A waveguide of width 5 with two bulges

x | 0 | 6 | 8 | 10 | 12 | 16 | 19 | 20 | 22 | 28 | 30 | 31 | 34
ceiling | 5 | 6 | 7 | 7 | 10 | 9 | 7 | 5 | 8 | 5 | 3 | 3 | 5
floor | 0 | 0 | 0 | 0 | 0 | 0 | 0 | 0 | 0 | 0 | 0 | 0 | 0

Two hard walls run straight between these heights, and level beyond them. Bound the eigenvalues λₙ of −∇² below the continuum.

Bounds are rounded outwards (lower ones down, upper ones up), and all levels with the potential V are rounded down. Gaps and percentages come from the printed numbers.

The continuum's edge is π²/25 = 0.3947842. A cross-section of width w costs at least V = π²/w², so the lowest level of −f″ + Vf is a lower bound. Trial states f(x) times the local transverse ground state instead see W = V + (π²(a² + ab + b²)/3 + (a − b)²/4)/w², where a and b are the floor's and ceiling's slopes. So every level of −f″ + Wf is an upper bound (Born–Huang).

x | w | a, b | Ww²
0 to 6 | 5 to 6 | 0, 1/6 | 109π²/108 + 1/144 = 9.968
6 to 8 | 6 to 7 | 0, 1/2 | 13π²/12 + 1/16 = 10.75
8 to 10 | 7 | 0, 0 | π² = 9.870
10 to 12 | 7 to 10 | 0, 3/2 | 7π²/4 + 9/16 = 17.83
12 to 16 | 10 to 9 | 0, −1/4 | 49π²/48 + 1/64 = 10.09
16 to 19 | 9 to 7 | 0, −2/3 | 31π²/27 + 1/9 = 11.44
19 to 20 | 7 to 5 | 0, −2 | 7π²/3 + 1 = 24.03
20 to 22 | 5 to 8 | 0, 3/2 | 7π²/4 + 9/16 = 17.83
22 to 28 | 8 to 5 | 0, −1/2 | 13π²/12 + 1/16 = 10.75
28 to 30 | 5 to 3 | 0, −1 | 4π²/3 + 1/4 = 13.41
30 to 31 | 3 | 0, 0 | π² = 9.870
31 to 34 | 3 to 5 | 0, 2/3 | 31π²/27 + 1/9 = 11.44

At the energy edge − κ², the solution that decays on the left starts with f′/f = κ. By Sturm, a level lies lower exactly if f has a node or ends with f′/f < −κ. In unit steps, integrate with each step's least V at κ = 0.5, and with its largest W at κ = 0.42. The integration carries unrounded values.

to x | w there | least V | f′/f | largest W | f′/f
1 | 31/6 | 0.370 | 0.484 | 0.399 | 0.423
2 | 16/3 | 0.347 | 0.463 | 0.373 | 0.407
3 | 11/2 | 0.326 | 0.442 | 0.350 | 0.384
4 | 17/3 | 0.307 | 0.420 | 0.330 | 0.358
5 | 35/6 | 0.290 | 0.399 | 0.310 | 0.332
6 | 6 | 0.274 | 0.378 | 0.293 | 0.306
7 | 13/2 | 0.234 | 0.340 | 0.299 | 0.296
8 | 7 | 0.201 | 0.296 | 0.255 | 0.257
9 | 7 | 0.201 | 0.273 | 0.201 | 0.190
10 | 7 | 0.201 | 0.259 | 0.201 | 0.145
11 | 17/2 | 0.137 | 0.199 | 0.364 | 0.250
12 | 10 | 0.099 | 0.127 | 0.247 | 0.223
13 | 39/4 | 0.099 | 0.071 | 0.106 | 0.086
14 | 19/2 | 0.104 | 0.027 | 0.112 | −0.022
15 | 37/4 | 0.109 | −0.008 | 0.118 | −0.129
16 | 9 | 0.115 | −0.038 | 0.125 | −0.261
17 | 25/3 | 0.122 | −0.064 | 0.165 | −0.430
18 | 23/3 | 0.142 | −0.071 | 0.195 | −0.800
19 | 7 | 0.168 | −0.052 | 0.234 | −3.852
20 | 5 | 0.201 | 0.004 | 0.961 | node
21 | 13/2 | 0.234 | 0.090 | 0.713 | –
22 | 8 | 0.154 | 0.091 | 0.422 | –
23 | 15/2 | 0.154 | 0.092 | 0.191 | –
24 | 7 | 0.175 | 0.112 | 0.219 | –
25 | 13/2 | 0.201 | 0.151 | 0.255 | –
26 | 6 | 0.234 | 0.207 | 0.299 | –
27 | 11/2 | 0.274 | 0.276 | 0.356 | –
28 | 5 | 0.326 | 0.355 | 0.430 | –
29 | 4 | 0.395 | 0.441 | 0.838 | –
30 | 3 | 0.617 | 0.615 | 1.490 | –
31 | 3 | 1.097 | 0.915 | 1.097 | –
32 | 11/3 | 0.734 | 0.797 | 1.271 | –
33 | 13/3 | 0.526 | 0.665 | 0.851 | –
34 | 5 | 0.395 | 0.555 | 0.609 | –

The first ends above −0.5 with no node, so no level is below 0.1447. The second has a node, so λ₁ ≤ 0.2184. These and finer steps give these levels, where with V only the first is a bound:

step | levels with V | with W
1 | 0.1543, 0.2342, 0.3007, 0.3736 | 0.2103, 0.3303, 0.3797
1/4 | 0.1623, 0.2522, 0.3101, 0.3834 | 0.1989, 0.3173, 0.3534
1/32 | 0.1648, 0.2579, 0.3132, 0.38610 | 0.1959, 0.3132, 0.3469

Cutting off a lead 1.5 widths down with a Robin wall of coefficient κ leaves a tail that costs at least its threshold minus κ². So λₙ is at least the smaller of that and the cut region's n-th level, which finite elements bound by Lehmann–Goerisch. The same functions, with tails that decay at the rate κ, give upper bounds. Binding is the edge minus the upper bound.

n | κ | lower | upper | binding/edge | gap/binding
1 | 0.4603 | 0.182850 | 0.182852 | 53.7% | 0.00094%
2 | 0.3243 | 0.289569 | 0.289583 | 26.6% | 0.013%
3 | 0.2627 | 0.325738 | 0.325741 | 17.5% | 0.0043%
4 | 0.01744 | 0.3944756 | 0.3944796 | 0.077% | 1.3%

Neumann cuts at x = 0 and 34 leave level 5 at or above 0.4767, so exactly four levels lie below the edge. Of the binding energies of the first three, in steps of 1/32, V gives 109%, 130% and 118%, and W gives 94%, 78% and 69%.